Raising a lower bound with cutting planes, one fixed square at a time: two C–N π bonds of malononitrile with its C4–N5 bond stretched to 1.55 Å

Malononitrile (C₃H₂N₂, SMILES N#CCC#N, with its heavy atoms numbered from the left), with its C4–N5 bond stretched from 1.14 to 1.55 Å. Its heavy atoms lie in the xy plane. We keep 4 electrons in 4 atom-centred combinations of RHF/6-31G orbitals, and freeze the other 30. They are 1 = p(C4), 2 = p(N5), 3 = pz(C4), 4 = pz(N5).

Let a_p and b_p remove an up and a down electron from orbital p, and E_pq = a_p†a_q + b_p†b_q. Then H = Σ h_pq E_pq + ½ Σ (pq|rs) (E_pq E_rs − δ_qr E_ps) is defined by these rounded integrals, with h_pq = h_qp and (pq|rs) = (qp|rs) = (rs|pq). Any others are set to zero. That can drop small repulsion integrals, apart from their mean field, which we add to h. With that and the rounding, this H is only a model of the active space. Energies are in millihartree.
h11 = −1465, h22 = −1780, h33 = −1446, h44 = −1775, h12 = −74, h34 = −79
(11|11) = 602, (11|22) = 308, (11|33) = 539, (11|44) = 302, (22|22) = 694, (22|33) = 301, (22|44) = 623, (33|33) = 600, (33|44) = 306, (44|44) = 691
(12|12) = 5, (13|13) = 31, (24|24) = 35, (34|34) = 4
(11|12) = −14, (11|34) = −12, (22|12) = −17, (22|34) = −13, (33|12) = −13, (33|34) = −14, (44|12) = −15, (44|34) = −14
(12|34) = 3, (13|24) = 3

E₀ is the lowest energy of this finite-basis H for N↑ = 2 up and N↓ = 2 down electrons. Write u_p = a_p†a_p and d_p = b_p†b_p for the occupations. ⟨H⟩ is linear in the moments, the expectation values of normal-ordered products, which make up the reduced density matrices (RDMs). As H is real, we can take the state to be real, so that a product and its adjoint have the same moment. We also average every state over exchanging up and down, so that ⟨d1⟩ = ⟨u1⟩ and so on. Minimizing ⟨H⟩ over all values of the moments that meet a chosen set of necessary conditions is a semidefinite program, and gives a lower bound (the variational 2-RDM method, or bootstrap).

The N-representability conditions that we impose are:
- Sum rules: ⟨(N↑ − 2)X⟩ = ⟨(N↓ − 2)X⟩ = 0, where X is 1, a_p†a_q or b_p†b_q.
- The square O†O has ⟨O†O⟩ ≥ 0 for every real combination O of the operators in a chosen basis, so that their moment matrix ⟨A†B⟩ is positive semidefinite. It has a block for each way of changing N↑ and N↓, up to exchanging them: a†a (with b†b and 1), a†b, aa, ba, a†a†, a†b†, a and a†. Complete blocks give the P (pair), Q (hole pair) and G (particle–hole) conditions.

For a cubic operator O, the three-body terms cancel in the anticommutator {O†, O} = O†O + OO†, which we take as its square. So ⟨{O†, O}⟩ ≥ 0 is one more condition on the same moments (Erdahl). Cubic operators in the basis get blocks of their own, with entries ⟨{A†, B}⟩. The blocks are a†aa (with b†ba) and b†aa, which if complete give the T2 condition, and aaa and baa, which give T1.

This H is small enough to diagonalize, so we do that first. To make a trial state, we take the main kets of the exact lowest state, and optimize and round their amplitudes. This trial state, which we don't normalize, gives an upper bound. In its kets, pq creates the singlet pair a_p†b_q† + a_q†b_p†, and pp creates a_p†b_p†.
ψ = 100|12 34⟩ + 76|12 44⟩ + 73|22 34⟩ + 61|11 44⟩ + 56|22 33⟩ + 35|11 34⟩ + 34|12 33⟩ + 31|22 44⟩ + 17|13 24⟩ − 8|11 22⟩ + 8|11 33⟩ − 8|33 44⟩
Its energy is U ≈ −4397.972, and its correlation energy, counted from the determinant of its most occupied natural orbitals, is 129. The orbitals hold 0.88, 1.12, 0.85 and 1.15 electrons. By the gap we mean U minus the lower bound, and by a gain or loss a rise or fall of the lower bound. We also use E₀ to judge our progress and decide when to stop.

We start with every linear and quadratic operator in the basis. The bound is then −4406.35.

Instead of enlarging the basis, we now add cutting planes: single conditions ⟨{O†, O}⟩ ≥ 0, in which O has up to 5 terms with fixed coefficients. The most violated cut on a few operators is the lowest eigenvector of their moment matrix at the minimizer. We also try 1 − θ times that matrix plus θ times the trial state's, which favours an O that nearly annihilates ψ. The eigenvectors are scaled and rounded to integers.

If the square averages to −v at the minimizer and to s in ψ, then moving the minimizer a fraction v/(v + s) of the way to ψ satisfies the cut. So its gain has the ceiling gap × v/(v + s). At each step we search the cubic operators for small sets that give a violated cut, and shortlist up to ten by cheap estimates that use ψ. We make their cuts for θ = 0, 0.5, 0.8 and 0.95, and discard any that the minimizer satisfies. We try the rest by solving again, and keep the best. Those that we show or work through are picked afterwards: the winner, and a random sample that favours cuts from the same set. Choices are made before rounding, and ties or very near ties are broken arbitrarily. Gains, losses and computed bounds follow from the rounded gaps, so a very small gain or loss shows as zero. Moments, matrix entries, weights and other diagnostics are each rounded from unrounded values, so they can disagree in the last digits, or show as zero when small. Numbers are computed in floating point unless they are called proved. Proved bounds are rounded outwards, and the windows between them come from the printed numbers, as do percentages. By the minimizer we mean the optimal moments, taken near their analytic centre if they aren't unique.

The dual solution is a certificate: it writes ⟨H⟩ as the bound plus nonnegative terms, such as weighted squares. A term's slack is its value in ψ, so the slacks add up to the gap and show where the bound, or ψ, falls short. In a tight certificate, an operator's square can therefore have a large weight only if the operator nearly annihilates ψ. A certificate's split into squares isn't unique, so squares that we quote in different places can come from different splits.

Step 1. The gap is 8.38. We try 19 cuts, and show 6.
Slack in each block or other part of the certificate, leaving out any that rounds to zero: a†a 7.4, a†b 0.1, aa 0.1, ba 0.4, a†a† 0.1, a†b† 0.3.
The minimizer has ⟨u1d4⟩ = 0.311 (0.303 in ψ). For A = b4†a2a1 and B = b4†a4a3,
⟨{A†, A}⟩ = ⟨u4⟩ + ⟨u1u2⟩ − ⟨u1d4⟩ − ⟨u2d4⟩ = 0
⟨{A†, B}⟩ = ⟨a1†a2†a4a3⟩ = −0.00453, ⟨{B†, B}⟩ = ⟨u4⟩ + ⟨u3u4⟩ − ⟨u3d4⟩ − ⟨u4d4⟩ = 0.009
In ψ, these entries are 0.001846; −0.003923, 0.00834.
θ | O | ⟨{O†, O}⟩ | in ψ | ceiling | gain
0 | 2A + B | −0.0091 | 0.00003 | 8.4 | 0.22
0.95 | 9A + 4B | −0.18 | <0.001 | 8.4 | 0.21
0 | 7 b4†a3a2 − 5 b2†a2a1 + 5 b3†a4a2 + 3 b3†a3a1 − 2 b3†a3a2 | −0.76 | 0.17 | 6.8 | 0.55
0.8 | 9 b3a2a1 − 7 b1a4a1 + 5 b2a4a2 + 2 b2a3a1 − 2 b2a4a1 | −0.84 | 0.15 | 7.1 | 0.17
0.95 | 22 b4a4a1 − 12 b3a4a2 − 10 b3a3a1 − 5 b3a4a1 | −3.6 | 0.32 | 7.7 | 0.36
0.8 | 7 b4a4a1 − 5 b2a4a3 − 4 b3a3a1 − 3 b3a4a2 − 2 b3a4a1 | −0.68 | 0.066 | 7.6 | 0.54
We keep the square of 7 b4†a3a2 − 5 b2†a2a1 + 5 b3†a4a2 + 3 b3†a3a1 − 2 b3†a3a2. To see why b4†a3a2 and b3†a3a1 go together, note that (b4†a3a2)†|11 44⟩ = −(b3†a3a1)†|12 34⟩. These kets have amplitudes 61 and 100 in ψ, so they cancel in the adjoint of b4†a3a2 + 0.61 b3†a3a1. Its square averages to 0.017 in ψ, against 0.20 for b4†a3a2 alone.

Step 2. The gap is 7.83. We try 17 cuts, and show 7.
Terms with most slack, taking at most one from each block: the square of u2 + d2 + 0.91 u4 − 2.07 + … with weight 297 has 4.4.
The minimizer has ⟨a1†b4†b3a2⟩ = 0.278 (0.266 in ψ; coefficient 12 in ⟨H⟩, counting every term with this moment) and ⟨a1†a3†a4a2⟩ = 0.108 (0.130 in ψ; coefficient 12 in ⟨H⟩). For A = b3†a4a1, B = b4†a4a2, C = b3†a4a2, D = b4†a3a1 and F = b4†a3a2,
⟨{A†, A}⟩ = ⟨u3⟩ + ⟨u1u4⟩ − ⟨u1d3⟩ − ⟨u3d4⟩ = 0.2032
⟨{A†, B}⟩ = −⟨a1†b4†b3a2⟩ = −0.2777, ⟨{B†, B}⟩ = ⟨u4⟩ + ⟨u2u4⟩ − ⟨u2d4⟩ − ⟨u4d4⟩ = 0.402
⟨{A†, C}⟩ = ⟨u4a1†a2⟩ − ⟨d3a1†a2⟩ = 0.0583, ⟨{B†, C}⟩ = ⟨a3†a4⟩ − ⟨d2a3†a4⟩ − ⟨d4a3†a4⟩ = −0.093, ⟨{C†, C}⟩ = ⟨u3⟩ + ⟨u2u4⟩ − ⟨u2d3⟩ − ⟨u3d4⟩ = 0.103
⟨{A†, D}⟩ = −⟨a3†b3†b4a4⟩ = −0.0967, ⟨{B†, D}⟩ = ⟨a1†a3†a4a2⟩ = 0.108, ⟨{C†, D}⟩ = 0, ⟨{D†, D}⟩ = ⟨u4⟩ + ⟨u1u3⟩ − ⟨u1d4⟩ − ⟨u3d4⟩ = 0.1033
⟨{A†, F}⟩ = 0, ⟨{B†, F}⟩ = ⟨u2a3†a4⟩ − ⟨d4a3†a4⟩ = −0.038, ⟨{C†, F}⟩ = −⟨a3†b3†b4a4⟩ = −0.0967, ⟨{D†, F}⟩ = ⟨u3a1†a2⟩ − ⟨d4a1†a2⟩ = −0.0585, ⟨{F†, F}⟩ = ⟨u4⟩ + ⟨u2u3⟩ − ⟨u2d4⟩ − ⟨u3d4⟩ = 0.203
In ψ, these entries are 0.19887; −0.265915, 0.38296; 0.06946, −0.08917, 0.11476; −0.10661, 0.1304, 0, 0.11476; 0, −0.0324, −0.1066, −0.06946, 0.19887.
θ | O | ⟨{O†, O}⟩ | in ψ | ceiling | gain
0 | 7A + 5B + 3C + 3D + 3F | −0.84 | 0.10 | 7.0 | 0.49
0.8 | 9A + 6B + 4D + 4F + 3C | −1.2 | 0.01 | 7.8 | 0.45
0.95 | 22A + 14B + 10D + 9F + 6C | −6.5 | <0.01 | 7.8 | 0.42
0 | 7 b1†b3a3 + 5 b2†b3a4 − 3 b1†b4a4 + 3 b2†b3a3 − 3 b2†b4a4 | −0.83 | 0.28 | 5.9 | 0.45
0 | 3 b2†a4a1 + 2 b1†a3a1 − b1†a3a2 + b1†a4a2 − b2†a3a1 | −0.11 | 0.004 | 7.6 | 0.45
0.8 | 16 b2a3a2 − 10 b1a4a2 − 7 b1a3a1 − 6 b1a4a1 + 5 b2a4a2 | −3.4 | 0.04 | 7.7 | 0.43
0.5 | 7 b3a3a2 − 5 b4a3a1 − 3 b3a3a1 + 3 b4a4a1 − 3 b4a4a2 | −0.84 | 0.10 | 7.0 | 0.49
We keep the square of 7 b3†a4a1 + 5 b4†a4a2 + 3 b3†a4a2 + 3 b4†a3a1 + 3 b4†a3a2. Note that b3†a4a1|11 44⟩ = −b4†a4a2|12 34⟩. These kets have amplitudes 61 and 100 in ψ, so they cancel in b3†a4a1 + 0.61 b4†a4a2. Its square averages to 0.017 in ψ, against 0.20 for b3†a4a1 alone.

Step 3. The gap is 7.34. We try 31 cuts, and show 7.
The minimizer has ⟨u1d4⟩ = 0.310 (0.303 in ψ) and ⟨a2†b2†b4a4⟩ = −0.020 (−0.013 in ψ; coefficient 70 in ⟨H⟩). For A = b4†a2a1, B = b1†a4a2, C = b2†a4a1 and D = b1†a3a2,
⟨{A†, A}⟩ = ⟨u4⟩ + ⟨u1u2⟩ − ⟨u1d4⟩ − ⟨u2d4⟩ = −0.00016
⟨{A†, B}⟩ = ⟨a1†b1†b4a4⟩ = 0.0001, ⟨{B†, B}⟩ = ⟨u1⟩ − ⟨u1d2⟩ − ⟨u1d4⟩ + ⟨u2u4⟩ = 0.095
⟨{A†, C}⟩ = −⟨a2†b2†b4a4⟩ = 0.0197, ⟨{B†, C}⟩ = −⟨a1†b1†b2a2⟩ = −0.0957, ⟨{C†, C}⟩ = ⟨u2⟩ + ⟨u1u4⟩ − ⟨u1d2⟩ − ⟨u2d4⟩ = 0.202
⟨{A†, D}⟩ = ⟨a1†b1†b4a3⟩ = −0.006, ⟨{B†, D}⟩ = −⟨d1a3†a4⟩ + ⟨u2a3†a4⟩ = 0.052, ⟨{C†, D}⟩ = 0, ⟨{D†, D}⟩ = ⟨u1⟩ − ⟨u1d2⟩ − ⟨u1d3⟩ + ⟨u2u3⟩ = 0.20
In ψ, these entries are 0.00185; −0.0045, 0.1093; 0.0135, −0.1074, 0.1934; −0.0044, 0.0568, 0, 0.1934.
θ | O | ⟨{O†, O}⟩ | in ψ | ceiling | gain
0 | 9A − 2B − 2C + D | −0.42 | 0.064 | 6.4 | 0.22
0.5 | 10A − 2B − 2C + D | −0.51 | 0.055 | 6.6 | 0.25
0.8 | 11A − 2B − 2C + D | −0.61 | 0.049 | 6.8 | 0.28
0.95 | 13A − 2B − 2C + D | −0.80 | 0.048 | 6.9 | 0.31
0.5 | 2 b2†a4a3 + b2†a2a1 | −0.011 | <0.0001 | 7.3 | 0.21
0 | 12 b2†a4a3 + 7 b4†a3a2 + 5 b3†a4a2 + 3 b3†a3a1 + 2 b4†a4a2 | −1.6 | 0.17 | 6.6 | 0.24
0 | 12 b2a2a1 + 7 b4a4a1 − 5 b3a3a1 − 3 b3a4a2 − 2 b4a3a1 | −1.6 | 0.17 | 6.6 | 0.24
We keep the square of 13 b4†a2a1 − 2 b1†a4a2 − 2 b2†a4a1 + b1†a3a2.

Step 4. The gap is 7.03. We try 22 cuts, and show 8.
The minimizer has ⟨a2†b2†b3a3⟩ = 0.001 (−0.004 in ψ; coefficient 0 in ⟨H⟩) and ⟨u2d3⟩ = 0.291 (0.287 in ψ). For A = b3†a2a1, B = b3†a4a3, C = b2†a3a1, D = b1†a3a2 and F = b1†a3a1,
⟨{A†, A}⟩ = ⟨u3⟩ + ⟨u1u2⟩ − ⟨u1d3⟩ − ⟨u2d3⟩ = −0.0002
⟨{A†, B}⟩ = ⟨a1†a2†a4a3⟩ = −0.0039, ⟨{B†, B}⟩ = ⟨u3⟩ + ⟨u3u4⟩ − ⟨u3d3⟩ − ⟨u3d4⟩ = 0.008
⟨{A†, C}⟩ = −⟨a2†b2†b3a3⟩ = −0.0006, ⟨{B†, C}⟩ = ⟨a1†b3†b2a4⟩ = −0.0033, ⟨{C†, C}⟩ = ⟨u2⟩ + ⟨u1u3⟩ − ⟨u1d2⟩ − ⟨u2d3⟩ = 0.096
⟨{A†, D}⟩ = ⟨a1†b1†b3a3⟩ = −0.0145, ⟨{B†, D}⟩ = ⟨a1†b4†b2a3⟩ = 0.029, ⟨{C†, D}⟩ = −⟨a1†b1†b2a2⟩ = −0.095, ⟨{D†, D}⟩ = ⟨u1⟩ − ⟨u1d2⟩ − ⟨u1d3⟩ + ⟨u2u3⟩ = 0.199
⟨{A†, F}⟩ = −⟨a1†b2†b3a3⟩ = 0.009, ⟨{B†, F}⟩ = ⟨a1†b3†b1a4⟩ = −0.013, ⟨{C†, F}⟩ = ⟨a1†a2⟩ − ⟨d1a1†a2⟩ − ⟨d3a1†a2⟩ = 0.083, ⟨{D†, F}⟩ = −⟨d1a1†a2⟩ + ⟨u3a1†a2⟩ = 0.019, ⟨{F†, F}⟩ = ⟨u1⟩ + ⟨u1u3⟩ − ⟨u1d1⟩ − ⟨u1d3⟩ = 0.39
In ψ, these entries are 0.00185; −0.0039, 0.0083; 0.0045, −0.0096, 0.1093; −0.0135, 0.0287, −0.1074, 0.1934; 0.005, −0.0103, 0.085, 0.015, 0.39.
θ | O | ⟨{O†, O}⟩ | in ψ | ceiling | gain
0 | 10A − 6B + 5C + 4D − 2F | −1.0 | 0.22 | 5.8 | 0.21
0.5 | 13A − 8B + 6C + 5D − 2F | −1.7 | 0.18 | 6.4 | 0.26
0.8 | 9A − 4B + 3D + 3C − F | −0.58 | 0.028 | 6.7 | 0.24
0.95 | 25A + 4B + 3D + 3C − F | −2.0 | 0.03 | 6.9 | 0.19
0.95 | 22 b2†a4a3 + 5 b3†a4a2 + 5 b4†a3a2 − 3 b2†a2a1 + 2 b4†a4a2 | −1.4 | 0.05 | 6.8 | 0.06
0.95 | 22 b2a2a1 − 5 b3a3a1 + 5 b4a4a1 − 3 b2a4a3 − 2 b4a3a1 | −1.4 | 0.05 | 6.8 | 0.06
0.95 | 25 b3a4a3 + 4 b3a2a1 + 3 b1a4a1 − 3 b2a4a2 + b1a4a2 | −2.0 | 0.03 | 6.9 | 0.19
0.5 | 15 b3a4a3 + 3 b1a4a1 − 3 b2a4a2 + b1a4a2 | −0.95 | 0.038 | 6.8 | 0.18
We keep the square of 13 b3†a2a1 − 8 b3†a4a3 + 6 b2†a3a1 + 5 b1†a3a2 − 2 b1†a3a1.

Step 5. The gap is 6.77. We try 22 cuts, and show 5.
The minimizer has ⟨a1†b4†b2a4⟩ = 0.016 (0.009 in ψ; coefficient 0 in ⟨H⟩) and ⟨u4d4⟩ = 0.245 (0.235 in ψ). For A = b4†a4a3, B = b1†a3a2, C = b2†a3a1 and D = b2†a4a2,
⟨{A†, A}⟩ = ⟨u4⟩ + ⟨u3u4⟩ − ⟨u3d4⟩ − ⟨u4d4⟩ = 0.0063
⟨{A†, B}⟩ = ⟨a1†b4†b2a4⟩ = 0.0157, ⟨{B†, B}⟩ = ⟨u1⟩ − ⟨u1d2⟩ − ⟨u1d3⟩ + ⟨u2u3⟩ = 0.2014
⟨{A†, C}⟩ = ⟨a1†b4†b2a4⟩ = 0.0157, ⟨{B†, C}⟩ = −⟨a1†b1†b2a2⟩ = −0.096, ⟨{C†, C}⟩ = ⟨u2⟩ + ⟨u1u3⟩ − ⟨u1d2⟩ − ⟨u2d3⟩ = 0.096
⟨{A†, D}⟩ = −⟨a2†b3†b2a4⟩ = −0.014, ⟨{B†, D}⟩ = −⟨a1†b4†b3a2⟩ = −0.2726, ⟨{C†, D}⟩ = ⟨a1†a3†a4a2⟩ = 0.107, ⟨{D†, D}⟩ = ⟨u2⟩ + ⟨u2u4⟩ − ⟨u2d2⟩ − ⟨u2d4⟩ = 0.390
In ψ, these entries are 0.00834; 0.00932, 0.19341; 0.00932, −0.10743, 0.1093; −0.0103, −0.2659, 0.1304, 0.3884.
θ | O | ⟨{O†, O}⟩ | in ψ | ceiling | gain
0 | 5A − 4B − 2C − 2D | −0.38 | 0.011 | 6.6 | 0.12
0.5 | 2B − 2A + C + D | −0.076 | 0.0015 | 6.6 | 0.12
0.95 | 9A − 8B − 4C − 4D | −1.4 | 0.03 | 6.6 | 0.12
0.5 | 2 b3†a2a1 + b3†a4a3 | −0.0068 | 0.00003 | 6.7 | 0.07
0.8 | 2 b3a4a3 + b3a2a1 | −0.0068 | 0.00003 | 6.7 | 0.07
We keep the square of 9 b4†a4a3 − 8 b1†a3a2 − 4 b2†a3a1 − 4 b2†a4a2. Note that b1†a3a2|22 33⟩ = −b2†a4a2|12 34⟩. These kets have amplitudes 56 and 100 in ψ, so they cancel in b1†a3a2 + 0.56 b2†a4a2. Its square averages to 0.017 in ψ, against 0.19 for b1†a3a2 alone.

Step 6. The gap is 6.65. We try 27 cuts, and show 7.
The minimizer has ⟨u1d4⟩ = 0.311 (0.303 in ψ). For A = b1†a4a3 and B = b1†a2a1,
⟨{A†, A}⟩ = ⟨u1⟩ − ⟨u1d3⟩ − ⟨u1d4⟩ + ⟨u3u4⟩ = −0.00054
⟨{A†, B}⟩ = ⟨a1†a2†a4a3⟩ = −0.00367, ⟨{B†, B}⟩ = ⟨u1⟩ + ⟨u1u2⟩ − ⟨u1d1⟩ − ⟨u1d2⟩ = 0.0079
In ψ, these entries are 0.001846; −0.003923, 0.00834.
θ | O | ⟨{O†, O}⟩ | in ψ | ceiling | gain
0 | 3A + B | −0.019 | 0.0014 | 6.2 | 0.06
0.5 | 2A + B | −0.0089 | 0.00003 | 6.6 | 0.09
0.95 | 9A + 4B | −0.18 | <0.001 | 6.7 | 0.08
0.5 | 13 b4†a4a3 + 3 b1†a4a2 + 3 b2†a3a2 + b2†a4a2 | −0.54 | 0.027 | 6.3 | 0.05
0.8 | 2 b3†a2a1 + b3†a4a3 | −0.0090 | 0.00003 | 6.6 | 0.09
0 | 3 b1a2a1 + b1a4a3 | −0.019 | 0.0014 | 6.2 | 0.06
0.95 | 22 b2a4a1 + 19 b4a2a1 − 14 b1a4a2 − 8 b1a3a1 − 3 b2a3a1 | −4.3 | 0.17 | 6.4 | 0.08
We keep the square of 2 b1†a4a3 + b1†a2a1.

Step 7. The gap is 6.56. We try 11 cuts, and show 6.
The minimizer has ⟨u2d4⟩ = 0.271 (0.278 in ψ) and ⟨u4⟩ = 0.583 (0.577 in ψ). For A = b4a2a1, B = b1a3a1, C = b2a3a2 and D = b2a3a1,
⟨{A†, A}⟩ = 1 − ⟨u1⟩ − ⟨u2⟩ − ⟨u4⟩ + ⟨u1u2⟩ + ⟨u1d4⟩ + ⟨u2d4⟩ = 0.00499
⟨{A†, B}⟩ = ⟨a1†b3†b2a4⟩ = −0.00345, ⟨{B†, B}⟩ = 1 − 2⟨u1⟩ − ⟨u3⟩ + ⟨u1u3⟩ + ⟨u1d1⟩ + ⟨u1d3⟩ = 0.0968
⟨{A†, C}⟩ = −⟨a1†b4†b2a3⟩ = −0.0236, ⟨{B†, C}⟩ = ⟨a1†b1†b2a2⟩ = 0.0958, ⟨{C†, C}⟩ = 1 − 2⟨u2⟩ − ⟨u3⟩ + ⟨u2u3⟩ + ⟨u2d2⟩ + ⟨u2d3⟩ = 0.2071
⟨{A†, D}⟩ = ⟨a2†b3†b2a4⟩ = 0.0110, ⟨{B†, D}⟩ = −⟨a1†a2⟩ + ⟨d1a1†a2⟩ + ⟨d3a1†a2⟩ = −0.084, ⟨{C†, D}⟩ = −⟨a1†a2⟩ + ⟨u3a1†a2⟩ + ⟨d2a1†a2⟩ = 0.017, ⟨{D†, D}⟩ = 1 − ⟨u1⟩ − ⟨u2⟩ − ⟨u3⟩ + ⟨u1u3⟩ + ⟨u1d2⟩ + ⟨u2d3⟩ = 0.395
In ψ, these entries are 0.008336; −0.00956, 0.1093; −0.028686, 0.10743, 0.19341; 0.0103, −0.08486, 0.0154, 0.3884.
θ | O | ⟨{O†, O}⟩ | in ψ | ceiling | gain
0 | 18A − 6B + 5C − 2D | −0.54 | 0.39 | 3.8 | 0.03
0.5 | 10A − 3B + 3C − D | −0.13 | 0.058 | 4.5 | 0.02
0.8 | 9A − 3B + 3C − D | −0.082 | 0.035 | 4.6 | 0.01
0.5 | 3 b1†a2a1 + 3 b2†a2a1 + b3†a4a1 + b4†a3a1 | −0.047 | 0.012 | 5.2 | 0.03
0 | 11 b4†a4a3 + 10 b2†a4a1 + 7 b1†a4a2 + 4 b1†a3a1 + 2 b2†a4a2 | −0.59 | 0.50 | 3.6 | 0.05
0 | 11 b4a2a1 + 10 b2a3a2 − 7 b1a3a1 − 4 b1a4a2 − 2 b2a3a1 | −0.59 | 0.50 | 3.6 | 0.05
We keep the square of 11 b4†a4a3 + 10 b2†a4a1 + 7 b1†a4a2 + 4 b1†a3a1 + 2 b2†a4a2. Note that (b2†a4a1)†|22 33⟩ = −(b1†a3a1)†|12 34⟩. These kets have amplitudes 56 and 100 in ψ, so they cancel in the adjoint of b2†a4a1 + 0.56 b1†a3a1. Its square averages to 0.017 in ψ, against 0.19 for b2†a4a1 alone.

Step 8. The gap is 6.51. We try 14 cuts, and show 5.
The minimizer has ⟨u4⟩ = 0.586 (0.577 in ψ) and ⟨a2†b3†b2a4⟩ = 0.0134 (0.0103 in ψ; coefficient 0 in ⟨H⟩). For A = b2a4a3, B = b3a3a2, C = b4a3a1 and D = b4a4a2,
⟨{A†, A}⟩ = 1 − ⟨u2⟩ − ⟨u3⟩ − ⟨u4⟩ + ⟨u2d3⟩ + ⟨u2d4⟩ + ⟨u3u4⟩ = 0.0056
⟨{A†, B}⟩ = −⟨a2†b3†b2a4⟩ = −0.0134, ⟨{B†, B}⟩ = 1 − ⟨u2⟩ − 2⟨u3⟩ + ⟨u2u3⟩ + ⟨u2d3⟩ + ⟨u3d3⟩ = 0.216
⟨{A†, C}⟩ = −⟨a1†b4†b2a4⟩ = −0.0090, ⟨{B†, C}⟩ = ⟨a1†b4†b3a2⟩ = 0.2772, ⟨{C†, C}⟩ = 1 − ⟨u1⟩ − ⟨u3⟩ − ⟨u4⟩ + ⟨u1u3⟩ + ⟨u1d4⟩ + ⟨u3d4⟩ = 0.382
⟨{A†, D}⟩ = ⟨a2†b3†b2a4⟩ = 0.0134, ⟨{B†, D}⟩ = ⟨a3†b3†b4a4⟩ = 0.0956, ⟨{C†, D}⟩ = ⟨a1†a3†a4a2⟩ = 0.107, ⟨{D†, D}⟩ = 1 − ⟨u2⟩ − 2⟨u4⟩ + ⟨u2u4⟩ + ⟨u2d4⟩ + ⟨u4d4⟩ = 0.107
In ψ, these entries are 0.0083; −0.0103, 0.199; −0.0093, 0.266, 0.383; 0.0103, 0.1066, 0.1304, 0.115.
θ | O | ⟨{O†, O}⟩ | in ψ | ceiling | gain
0 | 3A + 2B − C − D | −0.061 | 0.0095 | 5.6 | 0.03
0.5 | 5 b3†a4a3 − 4 b1†a3a1 − 3 b2†a4a1 − 3 b2†a3a2 − 2 b1†a4a2 | −0.22 | 0.017 | 6.0 | 0.02
0.5 | 13 b3†a4a1 + 12 b2†a2a1 + 7 b4†a3a1 + 7 b4†a4a2 + 2 b4†a4a1 | −2.2 | 0.31 | 5.7 | 0.06
0.95 | 3 b2†a2a1 + 2 b3†a4a1 + b4†a3a1 + b4†a4a2 | −0.061 | 0.0095 | 5.6 | 0.03
0.8 | 21 b3a3a2 + 16 b2a4a3 − 11 b4a3a1 − 11 b4a4a2 + 3 b4a3a2 | −4.6 | 0.19 | 6.3 | 0.05
We keep the square of 13 b3†a4a1 + 12 b2†a2a1 + 7 b4†a3a1 + 7 b4†a4a2 + 2 b4†a4a1.

Step 9. The gap is 6.45. We try 19 cuts, and show 4.
The minimizer has ⟨u2⟩ = 0.5589 (0.5614 in ψ). For A = b2†a4a3 and B = b2†a2a1,
⟨{A†, A}⟩ = ⟨u2⟩ − ⟨u2d3⟩ − ⟨u2d4⟩ + ⟨u3u4⟩ = 0.0018
⟨{A†, B}⟩ = ⟨a1†a2†a4a3⟩ = −0.00435, ⟨{B†, B}⟩ = ⟨u2⟩ + ⟨u1u2⟩ − ⟨u1d2⟩ − ⟨u2d2⟩ = 0.0069
In ψ, these entries are 0.001846; −0.003923, 0.00834.
θ | O | ⟨{O†, O}⟩ | in ψ | ceiling | gain
0 | 2A + B | −0.0033 | 0.00003 | 6.4 | 0.01
0.95 | 13A + 6B | −0.13 | <0.001 | 6.5 | 0.01
0 | 13 b2†a4a1 + 8 b1†a3a1 + 6 b1†a4a2 − 3 b1†a4a1 − 3 b2†a3a1 | −0.61 | 0.093 | 5.6 | 0.07
0.95 | 40 b1a2a1 − 38 b4a4a1 + 20 b3a4a2 + 19 b3a3a1 + 6 b3a4a1 | −8.1 | 0.07 | 6.4 | 0.02
We keep the square of 13 b2†a4a1 + 8 b1†a3a1 + 6 b1†a4a2 − 3 b1†a4a1 − 3 b2†a3a1.

Step 10. The gap is 6.38. We try 19 cuts, and show 7.
The minimizer has ⟨a1†a4†a3a2⟩ = 0.246 (0.237 in ψ; coefficient 0 in ⟨H⟩) and ⟨u4⟩ = 0.581 (0.577 in ψ). For A = b4a4a1, B = b4a3a2, C = b3a3a1 and D = b4a3a1,
⟨{A†, A}⟩ = 1 − ⟨u1⟩ − 2⟨u4⟩ + ⟨u1u4⟩ + ⟨u1d4⟩ + ⟨u4d4⟩ = 0.2100
⟨{A†, B}⟩ = ⟨a1†a4†a3a2⟩ = 0.2456, ⟨{B†, B}⟩ = 1 − ⟨u2⟩ − ⟨u3⟩ − ⟨u4⟩ + ⟨u2u3⟩ + ⟨u2d4⟩ + ⟨u3d4⟩ = 0.2916
⟨{A†, C}⟩ = ⟨a3†b3†b4a4⟩ = 0.0959, ⟨{B†, C}⟩ = ⟨a1†b3†b4a2⟩ = 0.1017, ⟨{C†, C}⟩ = 1 − ⟨u1⟩ − 2⟨u3⟩ + ⟨u1u3⟩ + ⟨u1d3⟩ + ⟨u3d3⟩ = 0.104
⟨{A†, D}⟩ = −⟨a3†a4⟩ + ⟨u1a3†a4⟩ + ⟨d4a3†a4⟩ = 0.0350, ⟨{B†, D}⟩ = −⟨a1†a2⟩ + ⟨u3a1†a2⟩ + ⟨d4a1†a2⟩ = 0.0105, ⟨{C†, D}⟩ = −⟨a3†a4⟩ + ⟨d1a3†a4⟩ + ⟨d3a3†a4⟩ = −0.088, ⟨{D†, D}⟩ = 1 − ⟨u1⟩ − ⟨u3⟩ − ⟨u4⟩ + ⟨u1u3⟩ + ⟨u1d4⟩ + ⟨u3d4⟩ = 0.386
In ψ, these entries are 0.19887; 0.23723, 0.2932; 0.1066, 0.1208, 0.1148; 0.0324, 0.0093, −0.089, 0.383.
θ | O | ⟨{O†, O}⟩ | in ψ | ceiling | gain
0 | 13A − 9B − 5C − 2D | −0.73 | 0.13 | 5.4 | 0.02
0.5 | 19A − 13B − 7C − 3D | −1.5 | 0.15 | 5.8 | 0.02
0.8 | 21A − 14B − 7C − 3D | −1.6 | 0.05 | 6.2 | 0.02
0.95 | 20A − 13B − 7C − 3D | −1.3 | 0.05 | 6.1 | 0.01
0 | 6 b4†a3a2 + 4 b2†a4a3 − 4 b4†a4a1 + 2 b3†a4a2 + b4†a4a2 | −0.25 | 0.041 | 5.5 | 0.04
0.95 | 18 b4a4a1 − 11 b4a3a2 + 9 b2a2a1 − 7 b3a3a1 − 3 b4a3a1 | −1.9 | 0.05 | 6.2 | 0.03
0.5 | 3 b2a3a2 + 3 b3a4a3 − 2 b2a4a1 − b1a3a1 | −0.062 | 0.0063 | 5.8 | 0.03
We keep the square of 6 b4†a3a2 + 4 b2†a4a3 − 4 b4†a4a1 + 2 b3†a4a2 + b4†a4a2. Note that (b4†a3a2)†|11 44⟩ = (b4†a4a1)†|12 34⟩. These kets have amplitudes 61 and 100 in ψ, so they cancel in the adjoint of b4†a3a2 − 0.61 b4†a4a1. Its square averages to 0.019 in ψ, against 0.20 for b4†a3a2 alone.

Step 11. The gap is 6.34. We try 18 cuts, and show 6.
The minimizer has ⟨u1d4⟩ = 0.310 (0.303 in ψ) and ⟨a1†b2†b3a3⟩ = −0.011 (−0.005 in ψ; coefficient 0 in ⟨H⟩). For A = b1†a4a3, B = b2†a2a1, C = b3†a4a2 and D = b4†a4a1,
⟨{A†, A}⟩ = ⟨u1⟩ − ⟨u1d3⟩ − ⟨u1d4⟩ + ⟨u3u4⟩ = 0.0019
⟨{A†, B}⟩ = 0, ⟨{B†, B}⟩ = ⟨u2⟩ + ⟨u1u2⟩ − ⟨u1d2⟩ − ⟨u2d2⟩ = 0.0065
⟨{A†, C}⟩ = −⟨a1†b2†b3a3⟩ = 0.0108, ⟨{B†, C}⟩ = ⟨a1†b3†b2a4⟩ = −0.0041, ⟨{C†, C}⟩ = ⟨u3⟩ + ⟨u2u4⟩ − ⟨u2d3⟩ − ⟨u3d4⟩ = 0.104
⟨{A†, D}⟩ = −⟨a1†b1†b4a3⟩ = 0.0039, ⟨{B†, D}⟩ = −⟨a2†b4†b2a4⟩ = 0.0381, ⟨{C†, D}⟩ = −⟨a1†b3†b4a2⟩ = −0.104, ⟨{D†, D}⟩ = ⟨u4⟩ + ⟨u1u4⟩ − ⟨u1d4⟩ − ⟨u4d4⟩ = 0.293
In ψ, these entries are 0.001846; 0, 0.008336; 0.00485, −0.00956, 0.11476; 0.00438, 0.0407, −0.12084, 0.2932.
θ | O | ⟨{O†, O}⟩ | in ψ | ceiling | gain
0 | 13A + 11B − 4C − 3D | −0.67 | 0.20 | 4.9 | 0.05
0.5 | 5A + 4B − C − D | −0.079 | 0.0044 | 6.0 | 0.05
0.95 | 15A + 11B − 3C − 3D | −0.65 | 0.035 | 6.0 | 0.05
0.95 | 20 b4†a4a3 + 7 b2†a4a2 + 6 b1†a4a1 + 5 b1†a4a2 + 5 b2†a3a2 | −1.2 | <0.01 | 6.3 | 0.04
0 | 13 b1a2a1 − 11 b4a4a1 + 7 b3a3a1 + 6 b3a4a2 + 2 b3a4a1 | −1.1 | 0.40 | 4.6 | 0.03
0.5 | 5 b1a2a1 + 4 b2a4a3 + b3a3a1 − b4a3a2 | −0.079 | 0.0044 | 6.0 | 0.05
We keep the square of 5 b1†a4a3 + 4 b2†a2a1 − b3†a4a2 − b4†a4a1.

Step 12, showing only what we keep:
step | gap | θ | O | ⟨{O†, O}⟩ | in ψ | ceiling | gain
12 | 6.29 | 0.95 | 32 b3†a3a2 + 24 b4†a4a2 + 9 b1†a2a1 + 8 b4†a3a1 − 3 b3†a3a1 | −3.5 | 0.16 | 6.0 | 0.05

With 12 cuts, the bound is −4404.21 and the gap is 6.24. We stop here, because our limited search finds no candidate that gains much, though a wider one might. These are the cuts' weights in the final certificate, and what each is now worth:
step | gain when added | weight now | loss if removed now
1 | 0.55 | 0.47 | 0.05
2 | 0.49 | 0.28 | 0.02
3 | 0.31 | 0.44 | 0.18
4 | 0.26 | 0.18 | 0.14
5 | 0.12 | 0.094 | 0.06
6 | 0.09 | 20 | 0.12
7 | 0.05 | 0.28 | 0.15
8 | 0.06 | 0.044 | 0.06
9 | 0.07 | 0.31 | 0.12
10 | 0.04 | 0.60 | 0.12
11 | 0.05 | 1.4 | 0.07
12 | 0.05 | 0.023 | 0.05
Putting the cuts' terms into the basis instead (23 more operators), so that the solver can choose the coefficients, leaves a gap of 5.90.

For comparison, we can always take the most violated cut that we find, with θ = 0. That gives these cuts and gaps: 7 b4†a3a2 − 5 b2†a2a1 + 5 b3†a4a2 + 3 b3†a3a1 − 2 b3†a3a2 → 7.83; 7 b3†a4a1 + 5 b4†a4a2 + 3 b3†a4a2 + 3 b4†a3a1 + 3 b4†a3a2 → 7.34; 12 b2†a4a3 + 7 b4†a3a2 + 5 b3†a4a2 + 3 b3†a3a1 + 2 b4†a4a2 → 7.10; 9 b1†a4a3 − 3 b4†a3a1 − 2 b3†a4a1 + b3†a3a1 → 6.95; 8 b2†a2a1 − 4 b3†a4a2 − 4 b4†a4a2 − 3 b3†a3a2 − 3 b4†a3a2 → 6.88; 9 b1†a2a1 + 5 b4†a3a2 + 4 b3†a4a2 + 2 b3†a3a1 → 6.77; 8 b3†a4a3 − 5 b1†a3a1 − 4 b1†a4a2 − 4 b2†a4a1 − 4 b2†a3a2 → 6.73; 10 b2†a4a3 − 7 b3†a4a1 − 4 b4†a3a1 − 4 b4†a4a2 − b4†a4a1 → 6.67; 9 b4†a4a3 + 4 b1†a3a2 + 4 b1†a4a2 + 4 b2†a4a2 + 3 b2†a4a1 → 6.63; 9 b2†a4a1 + 8 b4†a4a3 + 6 b1†a4a2 + 4 b1†a3a1 − 2 b1†a4a1 → 6.56. After as many cuts, the search above had 6.34.

Completing every cubic block would leave a gap of 3.17.

The sum-of-squares certificate for the conditions that we chose, rounded to rational numbers and verified in exact arithmetic, proves E₀ ≥ −4404.22.

With the trial state, we have proved −4404.22 ≤ E₀ ≤ −4397.97, a window of 6.25, or 4.8% of ψ's correlation energy. Our earlier diagonalization gave E₀ ≈ −4397.98, so the lower bound is off by 6.24 and the upper by 0.01.